Weighted clusters for the spin-1/2 Heisenberg model on a modulated face-centred cubic lattice, J = (0.4, 0.2, −0.2, 1)

Spins 1/2 sit on an infinite face-centred cubic lattice with a periodic pattern of couplings. Its 3D cell has three sites (A1, A2, B), and A1(1,0,0) is A1 shifted by (1,0,0) cells. Each cell's 18 bonds form four symmetry classes:
class 1, J₁ = 0.4: A1–A1(1,0,0), A1–A1(0,1,0), A2–A2(1,0,0), A2–A2(0,1,0) (making sheets)
class 2, J₂ = 0.2: A1–B, A1–B(1,0,0), A1–B(0,1,0), A1–B(1,1,0), A2–B, A2–B(1,0,0), A2–B(0,1,0), A2–B(1,1,0) (making sheets)
class 3, J₃ = −0.2: A1–A2(0,0,1), A1–A2(1,0,1), A1–A2(0,1,1), A1–A2(1,1,1) (making sheets)
class 4, J₄ = 1: B–B(1,0,0), B–B(0,1,0) (making sheets)
H = Σ J Sᵢ·Sⱼ counts each bond once, with ħ = 1. Bound the ground-state energy per site, e.

Bounds are rounded outwards (lower ones down, upper ones up), and a tiny safety margin can shift even round values. Gaps and percentages come from the printed numbers.

Let c₁, c₂, c₃, c₄ be the means of ⟨S·S⟩ over each class. Then e = (8/15)c₁ + (8/15)c₂ − (4/15)c₃ + (2/3)c₄. Adding angular momenta shows −c₃ ≥ −1/4 on a bond, 4c₄ ≥ −3/2 on a four-arm star (B, B(1,0,0), B(−1,0,0), B(0,1,0), B(0,−1,0)) and 4c₁ + 4c₂ ≥ −2 on a square pyramid (B, A1, A1(−1,−1,0), A1(−1,0,0), A1(0,−1,0)). Multiplying by 4/15, 1/6 and 2/15 and summing gives e ≥ −0.5834.

Any state bounds e from above. These repeat a unit along the given cell vectors, perhaps with commuting or disjoint gates on top, so that interval arithmetic can evaluate them on the infinite lattice.
optimized unit | repeated by | e ≤
six unentangled spins | (1,1,0) (1,−1,0) (0,1,1) | −0.3 + 10⁻⁶
six spins with 36 commuting gates exp(−iθSᶻSᶻ), one a bond, in local axes | (1,1,0) (1,−1,0) (0,1,1) | −0.3854
one 16-site and one 8-site cluster | (2,2,0) (2,−2,0) (1,0,1) | −0.3612
one 12-site cluster joined by three 4-site gates | (2,0,0) (1,0,1) (0,2,0) | −0.3961

For Anderson's cluster bound, spread one cell's total couplings, 1.6 for c₁, 1.6 for c₂, −0.8 for c₃ and 2 for c₄, over the matching terms in a cluster, to make an operator W. Averaged over its symmetry copies, ⟨W⟩ = 3e in the ground state, so e ≥ λ/3 for its lowest eigenvalue λ. The weights can be tuned, and other terms added with weights that cancel over equivalent places, since neither changes that average. These are six of 50 clusters tried with tuned weights, each the best trade-off of bound and simplicity in its size range, except V, picked as a weaker contrast:
I, a class-2 bond with five of its 18 neighbours: A1, B, A2(0,0,1), A1(−1,0,0), A1(0,−1,0), B(1,0,0), B(0,1,0)
II, a triangle with six of its 22 neighbours: A1, B, A1(0,−1,0), B(1,0,0), A2(0,0,1), A1(−1,0,0), A1(−1,−1,0), B(0,1,0), B(0,−1,0)
III, a class-2 bond with nine of its 18 neighbours: A1, B, A1(−1,−1,0), A2(0,0,1), A1(−1,0,0), A1(0,−1,0), A2, B(1,0,0), B(0,1,0), B(−1,0,0), B(0,−1,0)
IV, a triangle with ten of its 22 neighbours: A1, B, A1(0,−1,0), B(1,0,0), A2(0,0,1), A2(1,0,1), A1(−1,0,0), A1(−1,−1,0), B(−1,0,0), A1(1,0,0), A1(1,−1,0), B(0,1,0), B(0,−1,0)
V, a class-1 square with nine of its 26 neighbours: A1, A1(1,0,0), A1(1,1,0), A1(0,1,0), B(1,1,0), B(1,0,0), B(0,1,0), B(2,1,0), B(1,2,0), A2(1,0,1), A2(0,1,1), A2(2,1,1), A2(1,2,1)
VI, B with its twelve neighbours and two further sites: B, A1, A2, A1(−1,0,0), A1(0,−1,0), A2(−1,0,0), A2(0,−1,0), A1(−1,−1,0), A2(−1,−1,0), A2(0,0,1), A1(−1,−1,−1), B(1,0,0), B(−1,0,0), B(0,1,0), B(0,−1,0)

The table has certified lower bounds on e, with the number of free weights in brackets. The gap is from a row's best bound to the best trial state's energy, relative to that energy's magnitude, 0.3961.
cluster | sites | bonds by class | equal weights | tuned weights | added pair terms | added four-site terms | gap | seconds
I | 7 | 2+7+3+2 | −0.6295 | −0.6090 (4) | none free | −0.6074 (10) | 53% | <0.1
II | 9 | 4+10+4+3 | −0.5470 | −0.5445 (8) | −0.5445 (11) | −0.5445 (114) | 37% | 0.2
III | 11 | 4+15+4+4 | −0.5392 | −0.5167 (12) | −0.5167 (20) | not run | 30% | 0.3
IV | 13 | 8+14+8+4 | −0.5121 | −0.4765 (16) | −0.4758 (29) | not run | 20% | 5
V | 13 | 4+12+8+4 | −0.5223 | −0.5206 (1) | −0.5186 (2) | none free | 31% | 0.8
VI | 15 | 8+24+8+4 | −0.5182 | −0.5167 (1) | none free | not run | 30% | 3
On IV, tuned weights close 31% of the gap from −0.5121 and added pair terms 0.60%. The 13 sites of IV beat the 15 of VI by 0.0409.

Number the sites of III from 1 to 11. Each row's terms share its weight evenly.
for | terms | equal weight | mean in a ground state of that W | tuned weight
c₁ | 1–5, 1–6 | 0.8 | −0.498 | 0.8
c₁ | 3–5, 3–6 | 0.8 | −0.498 | 0.8
c₂ | 1–2 | 8/75 | −0.002 | 0.4
c₂ | 1–8, 1–9 | 16/75 | −0.008 | 0
c₂ | 2–3 | 8/75 | 0.001 | 0.4
c₂ | 2–5, 2–6 | 16/75 | −0.0004 | 0.8
c₂ | 2–7 | 8/75 | 0.235 | 0
c₂ | 3–10, 3–11 | 16/75 | −0.010 | 0
c₂ | 5–9, 6–8 | 16/75 | −0.008 | 0
c₂ | 5–10, 6–11 | 16/75 | −0.009 | 0
c₂ | 7–8, 7–9 | 16/75 | −0.455 | 0
c₃ | 1–4 | −0.2 | 0.002 | −0.2
c₃ | 3–4 | −0.2 | −0.001 | −0.2
c₃ | 4–5, 4–6 | −0.4 | 0.0004 | −0.4
c₄ | 2–8, 2–9 | 1 | −0.357 | 1
c₄ | 2–10, 2–11 | 1 | −0.383 | 1
Equal weights let c₂ be −0.455 on 7–8 but 0.235 on the equivalent 2–7. Tuning gives these two terms the weights 0 and 0, and both means become 0.000 in a mixture of the tuned W's lowest states. For total Sᶻ = 1/2, 3/2, 5/2, 7/2, 9/2, W's lowest levels are −1.5500, −1.5500, −1.5500, −1.4333, −0.9247, and no other sector goes below the least of them. With these rounded weights, interval Cholesky factorization proves W ≥ −1.5501, so e ≥ −0.5167.

The best lower bound is the table's entry for IV with added pair terms, whose certificate isn't printed. So −0.4758 ≤ e ≤ −0.3961, which is 0.0961 to 0.1758 below the unentangled state's −0.3. Diagonalizing 18 sites with periods (2,1,0) (2,−2,0) (1,0,1) gives an uncertified −0.3122, which the upper bound rules out for the infinite lattice.
uncertified mean | optimum of cluster IV | best trial state | difference × coefficient in e
c₁ | −0.4114 | −0.3291 | 0.0439
c₂ | −0.0058 | −0.0028 | 0.0016
c₃ | 0.0154 | 0.0000 | 0.0041
c₄ | −0.3736 | −0.3287 | 0.0299
The last column adds up to 0.0795, which differs from cluster IV's gap of 0.0797 owing to rounding.

Retuning cluster IV, without added terms, at other values of J₁ gives these bounds, beside its uncertified means:
J₁ | e ≥ | c₁ | c₂ | c₃ | c₄
−0.2 | −0.3997 | 0.25 | −0.07 | 0.25 | −0.35
0 | −0.3336 | 0.25 | −0.07 | 0.25 | −0.35
0.2 | −0.3679 | −0.40 | −0.01 | 0.03 | −0.37
0.6 | −0.5866 | −0.41 | −0.01 | 0.01 | −0.37
0.8 | −0.6971 | −0.41 | −0.01 | 0.01 | −0.37
1.2 | −0.9187 | −0.42 | −0.005 | 0.01 | −0.37
Used as a trial state at another J₁, the original ground state has energy e + ((4/3)c₁)(J₁ − 0.4), which can't be below that row's bound. Since e ≤ −0.3961, J₁ = 1.2 gives c₁ ≥ (−0.9187 + 0.3961)/(16/15) ≥ −0.490 and J₁ = 0 gives c₁ ≤ (−0.3336 + 0.3961)/(−8/15) ≤ −0.117.